Is the CCSD density matrix that of any state? SnO₂ with Sn–O at 2.2 Å, (12e, 10o)

The model geometry is linear, with these bond lengths in Å: each Sn–O 1.82. From there Sn–O1 and Sn–O2 are set to 2.2 Å, the pieces moving rigidly. H is the Coulomb Hamiltonian of 12 electrons in the 10 natural orbitals of a ¹Ag CASSCF/def2-SVP (core potential on Sn) solution, with 13 inner orbitals (5 ag, 1 b₁g, 1 b₂g, 1 b₃g, 3 b₁u, 1 b₂u, 1 b₃u) kept full. This finite model is defined by its integrals in double precision, and its lower bounds say nothing about the continuum.

Orbitals (D2h labels; main atomic weights):
1 (ag): σ(Sn–O); Sn 5s 72%, O 2p 25%
2 (b₂u), 3 (b₃u): π(Sn–O); O 2p 78%, Sn 5p 22%
4 (b₂g), 5 (b₃g): nonbonding π; O 2p 99%
6 (b₁u): σ(Sn–O); O 2p 80%, Sn 5p 16%
7 (ag): σ*(Sn–O); O 2p 75%, Sn 5s 24%
8 (b₂u), 9 (b₃u): π*(Sn–O); Sn 5p 75%, O 2p 22%
10 (b₁u): σ*(Sn–O); Sn 5p 55%, O 2p 18%, non-valence 21%

The determinant Φ with occupations |2222220000⟩ lies at −362.6272 hartree. E is H's lowest singlet eigenvalue, in millihartree (mEh) from there, and −E will be called the correlation energy. Which positivity conditions do the CCSD moments break, and does that take the CCSD energy below E?

Energy bounds are rounded outwards (lower ones down, upper ones up), and the Hartree–Fock, MP2, CCSD and CCSD(T) energies towards E. The bounds' gaps, and the percentages that follow, come from the printed numbers.

⟨H⟩ is linear in the one- and two-electron density matrices (the moments), so its minimum under conditions that every state obeys is a lower bound, here certified in interval arithmetic. The minimizing moments are called the optimum. With annihilators a, occupations n = a†a and their total N, ⟨B†B⟩ ≥ 0 for any linear combination B of monomials aa (D), a†a† (Q) or a†a (G). For aaa (T1) or a†aa (T2), the three-electron terms cancel in ⟨B†B + BB†⟩ ≥ 0. The moments are spin-invariant, and obey the sum rules ⟨X(N − 12)⟩ = ⟨XS_z⟩ = 0 for X = 1 or a†a.

Full CI (1,844 ¹Ag functions) gives a state Ψ with the leading weights |2222220000⟩ 0.738, |2222202000⟩ 0.057, |2222111100⟩ 0.030, |2221211010⟩ 0.030, |2221120110⟩ 0.012, |1222211001⟩ 0.0094. Another singlet lies only about 52 mEh higher, so an optimum may resemble a mixture of states more than Ψ. Ψ proves E ≤ −271.89 and is numerically exact, so a lower bound's gap to that is its own slack. MP2, CCSD (iterated from the CISD amplitudes) and CCSD(T) are floating-point values for the same H, on the restricted Hartree–Fock solution that Φ relaxes to. Its HOMO–LUMO gap is 0.41 hartree. In mEh from Φ, it lies at −46.83, MP2 at −203.84, CCSD at −245.69 and CCSD(T) at −266.03.

The CCSD moments are symmetrized matrix elements between its left (Λ) and right states. They obey the sum rules and give its energy, but since the two states differ, squares need not be positive. Like the optima, they are uncertified. In this selection, n with no arrow counts both spins, and S is an orbital's spin.
rounded mean of | Ψ | CCSD | DQG+T1+T2 | DQG
n₁ | 1.947 | 1.960 | 1.936 | 1.911
n₂, n₃ | 1.944 | 1.975 | 1.924 | 1.871
n₄, n₅ | 1.909 | 1.949 | 1.886 | 1.800
n₆ | 1.747 | 1.795 | 1.730 | 1.745
n₇ | 0.278 | 0.217 | 0.345 | 0.596
n₈, n₉ | 0.139 | 0.070 | 0.161 | 0.167
n₁₀ | 0.043 | 0.040 | 0.048 | 0.072
a†₇↑a†₇↓a₆↓a₆↑ | −0.227 | −0.215 | −0.230 | −0.232
a†₈↑a†₈↓a₂↓a₂↑ | −0.075 | −0.057 | −0.081 | −0.107
a†₉↑a†₉↓a₄↓a₄↑ | −0.071 | −0.048 | −0.073 | −0.107
S₆·S₇ | −0.043 | −0.040 | −0.036 | −0.001
S₄·S₉ | −0.041 | −0.026 | −0.048 | −0.041

An eigenvalue is the least value of a condition's mean square over B with coefficients of norm 1. For the CCSD moments:
condition | eigenvalue | its operator B
D | −0.0013 | 0.70 a₈↓a₇↑ + 0.70 a₈↑a₇↓ + …
Q | −0.0011 | 0.93 a†₂↑a†₆↑ − 0.25 a†₂↑a†₁₀↑ − 0.22 a†₅↑a†₇↑ − 0.16 a†₆↑a†₈↑ + …
G | −0.0084 | 0.44 a†₂↑a₈↑ + 0.44 a†₂↓a₈↓ + 0.44 a†₃↑a₉↑ + 0.44 a†₃↓a₉↓ − 0.31 a†₆↑a₁₀↑ + …
T1 | −0.0010 | 0.41 a₁₀↓a₇↑a₂↑ + 0.41 a₁₀↑a₇↓a₂↑ + 0.41 a₁₀↑a₇↑a₂↓ + 0.34 a₈↓a₇↑a₆↑ + 0.34 a₈↑a₇↓a₆↑ + …
T2 | −0.0088 | 0.36 n₇↑a₆↑ + 0.26 n₈↓a₆↑ + 0.26 n₉↓a₆↑ + 0.26 n₇↓a₆↑ + 0.23 n₈↑a₆↑ + …

CCSD violates D, for example on orbitals 2, 3 [π(Sn–O)], 4, 5 [nonbonding π] and 8, 9 [π*(Sn–O)]. Take B₁ = a₃↑a₂↑, B₂ = a₅↑a₄↑ and B₃ = a₉↑a₈↑.
rounded mean of | Ψ | CCSD
B₁†B₁ = n₂↑n₃↑ | 0.9471 | 0.9756
B₂†B₂ = n₄↑n₅↑ | 0.9166 | 0.9497
B₃†B₃ = n₈↑n₉↑ | 0.0143 | 0.0015
B₁†B₂ = a†₂↑a†₃↑a₅↑a₄↑ | −0.0018 | −0.0011
B₁†B₃ = a†₂↑a†₃↑a₉↑a₈↑ | −0.0384 | −0.0336
B₂†B₃ = a†₄↑a†₅↑a₉↑a₈↑ | 0.0570 | 0.0358
For B = B₁ − B₂ + 20B₃, the last column gives ⟨B†B⟩ = 0.9756 + 0.9497 + 400×0.0015 + 2×0.0011 − 40×0.0336 − 40×0.0358 = −0.2485, against 3.7713 in Ψ.

CCSD violates Q, for example on orbitals 3 [π(Sn–O)], 6 [σ(Sn–O)], 9 [π*(Sn–O)] and 10 [σ*(Sn–O)]. Take B₁ = a†₉↑a†₁₀↑ and B₂ = a†₃↑a†₆↑.
rounded mean of | Ψ | CCSD
B₁†B₁ = (1−n₉↑)(1−n₁₀↑) = 1 − n₉↑ − n₁₀↑ + n₉↑n₁₀↑ | 0.9126 | 0.9460
B₂†B₂ = (1−n₃↑)(1−n₆↑) = 1 − n₃↑ − n₆↑ + n₃↑n₆↑ | 0.0047 | 0.0005
B₁†B₂ = a₁₀↑a₉↑a†₃↑a†₆↑ = a†₃↑a†₆↑a₁₀↑a₉↑ | −0.0307 | −0.0317
In the last column the cross term's size exceeds the Cauchy–Schwarz limit √(0.9460×0.0005) = 0.0217. For B = B₁ + 21B₂, ⟨B†B⟩ = 0.9460 + 441×0.0005 − 42×0.0317 = −0.1649, against 1.6959 in Ψ.

CCSD violates G, for example on orbitals 2, 3 [π(Sn–O)] and 8, 9 [π*(Sn–O)]. Take B₁ = a†₈↑a₃↓ and B₂ = a†₂↑a₉↓.
rounded mean of | Ψ | CCSD
B₁†B₁ = n₃↓(1−n₈↑) = n₃↓ − n₃↓n₈↑ | 0.9094 | 0.9537
B₂†B₂ = (1−n₂↑)n₉↓ = n₉↓ − n₂↑n₉↓ | 0.0072 | 0.0013
B₁†B₂ = a†₃↓a₈↑a†₂↑a₉↓ = −a†₂↑a†₃↓a₉↓a₈↑ | 0.0531 | 0.0427
In the last column the cross term's size exceeds the Cauchy–Schwarz limit √(0.9537×0.0013) = 0.0352. For B = B₁ − 17B₂, ⟨B†B⟩ = 0.9537 + 289×0.0013 − 34×0.0427 = −0.1224, against 1.1848 in Ψ.

CCSD violates T1, for example on orbitals 3 [π(Sn–O)], 5 [nonbonding π], 6 [σ(Sn–O)], 7 [σ*(Sn–O)], 8, 9 [π*(Sn–O)] and 10 [σ*(Sn–O)]. Take B₁ = a₉↑a₇↑a₆↑, B₂ = a₁₀↑a₇↑a₃↑ and B₃ = a₉↑a₈↑a₅↑, with {B₂†, B₃} = 0 (braces are anticommutators).
rounded mean of | Ψ | CCSD
{B₁†, B₁} = n₆↑n₇↑n₉↑ + (1−n₆↑)(1−n₇↑)(1−n₉↑) = 1 − n₆↑ − n₇↑ − n₉↑ + n₆↑n₇↑ + n₆↑n₉↑ + n₇↑n₉↑ | 0.01560 | 0.01255
{B₂†, B₂} = n₃↑n₇↑n₁₀↑ + (1−n₃↑)(1−n₇↑)(1−n₁₀↑) | 0.02040 | 0.01113
{B₃†, B₃} = n₅↑n₈↑n₉↑ + (1−n₅↑)(1−n₈↑)(1−n₉↑) | 0.01035 | 0.00569
{B₁†, B₂} = [n₇↑ + (1−n₇↑)]a†₆↑a†₉↑a₁₀↑a₃↑ = a†₆↑a†₉↑a₁₀↑a₃↑ | −0.01229 | −0.01186
{B₁†, B₃} = [n₉↑ + (1−n₉↑)]a†₆↑a†₇↑a₈↑a₅↑ = a†₆↑a†₇↑a₈↑a₅↑ | −0.00256 | −0.00244
For B = 2B₁ + 2B₂ + B₃, the last column gives ⟨B†B + BB†⟩ = 4×0.01255 + 4×0.01113 + 0.00569 − 8×0.01186 − 4×0.00244 = −0.00423, against 0.04579 in Ψ.

CCSD violates T2, for example on orbitals 1 [σ(Sn–O)], 2 [π(Sn–O)], 5 [nonbonding π], 6 [σ(Sn–O)], 7 [σ*(Sn–O)], 8 [π*(Sn–O)] and 10 [σ*(Sn–O)]. Take B₁ = a†₈↓a₅↑a₁↑, B₂ = a†₂↓a₈↑a₆↑, B₃ = a†₂↓a₇↑a₅↑ and B₄ = a†₂↓a₁₀↑a₂↑, with {B₁†, B₂} = {B₁†, B₄} = 0.
rounded mean of | Ψ | CCSD
{B₁†, B₁} = n₁↑n₅↑(1−n₈↓) + (1−n₁↑)(1−n₅↑)n₈↓ = n₈↓ + n₁↑n₅↑ − n₁↑n₈↓ − n₅↑n₈↓ | 0.88095 | 0.92652
{B₂†, B₂} = (1−n₂↓)n₆↑n₈↑ + n₂↓(1−n₆↑)(1−n₈↑) | 0.11094 | 0.09709
{B₃†, B₃} = (1−n₂↓)n₅↑n₇↑ + n₂↓(1−n₅↑)(1−n₇↑) | 0.03054 | 0.01725
{B₄†, B₄} = n₂↑(1−n₂↓)n₁₀↑ + (1−n₂↑)n₂↓(1−n₁₀↑) | 0.02083 | 0.01029
{B₁†, B₃} = [n₅↑ + (1−n₅↑)]a†₁↑a†₂↓a₈↓a₇↑ = a†₁↑a†₂↓a₈↓a₇↑ | 0.04971 | 0.04035
{B₂†, B₃} = [(1−n₂↓) + n₂↓]a†₆↑a†₈↑a₇↑a₅↑ = a†₆↑a†₈↑a₇↑a₅↑ | −0.04352 | −0.03520
{B₂†, B₄} = [(1−n₂↓) + n₂↓]a†₆↑a†₈↑a₁₀↑a₂↑ = a†₆↑a†₈↑a₁₀↑a₂↑ | −0.01229 | −0.01186
{B₃†, B₄} = [(1−n₂↓) + n₂↓]a†₅↑a†₇↑a₁₀↑a₂↑ = a†₅↑a†₇↑a₁₀↑a₂↑ | −0.00157 | −0.00100
For B = B₁ − 8B₂ − 18B₃ − 10B₄, the last column gives ⟨B†B + BB†⟩ = 0.92652 + 64×0.09709 + 324×0.01725 + 100×0.01029 − 36×0.04035 − 288×0.03520 − 160×0.01186 − 360×0.00100 = −0.08952, against 3.10415 in Ψ.

The lower bounds L are:
conditions | L | gap over −E | seconds
DQ | −3194.22 | 1075% | 0.09
DQG | −329.80 | 21% | 0.1
DQG+T1 | −315.86 | 16% | 0.4
DQG+T1+T2 | −282.00 | 3.7% | 2.7
Each comes with an identity ⟨H⟩ − L = a sum of squares, which holds for any moments that obey the sum rules. Split by condition, the certificates found give, in mEh:
certificate | moments | D | Q | G | T1 | T2 | rounding | ⟨H⟩ − L
DQ | Ψ | 1421.32 | 1501.00 | – | – | – | 0.01 | 2922.33
DQ | CCSD | 1426.58 | 1521.95 | – | – | – | 0.00 | 2948.53
DQG | Ψ | 2.56 | 12.45 | 42.89 | – | – | 0.01 | 57.91
DQG | CCSD | 2.43 | 13.45 | 68.24 | – | – | −0.01 | 84.11
DQG+T1 | Ψ | 0.94 | 6.68 | 24.21 | 12.13 | – | 0.01 | 43.97
DQG+T1 | CCSD | 1.03 | 8.38 | 51.40 | 9.36 | – | 0.00 | 70.17
DQG+T1+T2 | Ψ | 0.00 | 0.77 | 2.58 | 0.02 | 6.74 | 0.00 | 10.11
DQG+T1+T2 | CCSD | 0.00 | 2.04 | 9.57 | 0.01 | 24.69 | 0.00 | 36.31

CCSD is at least 26.20 mEh above E (about 9.6% of −E), although no state has its moments. CCSD(T) is at least 5.86 mEh above E (about 2.2% of −E). MP2 is at least 68.05 mEh above E (about 25% of −E).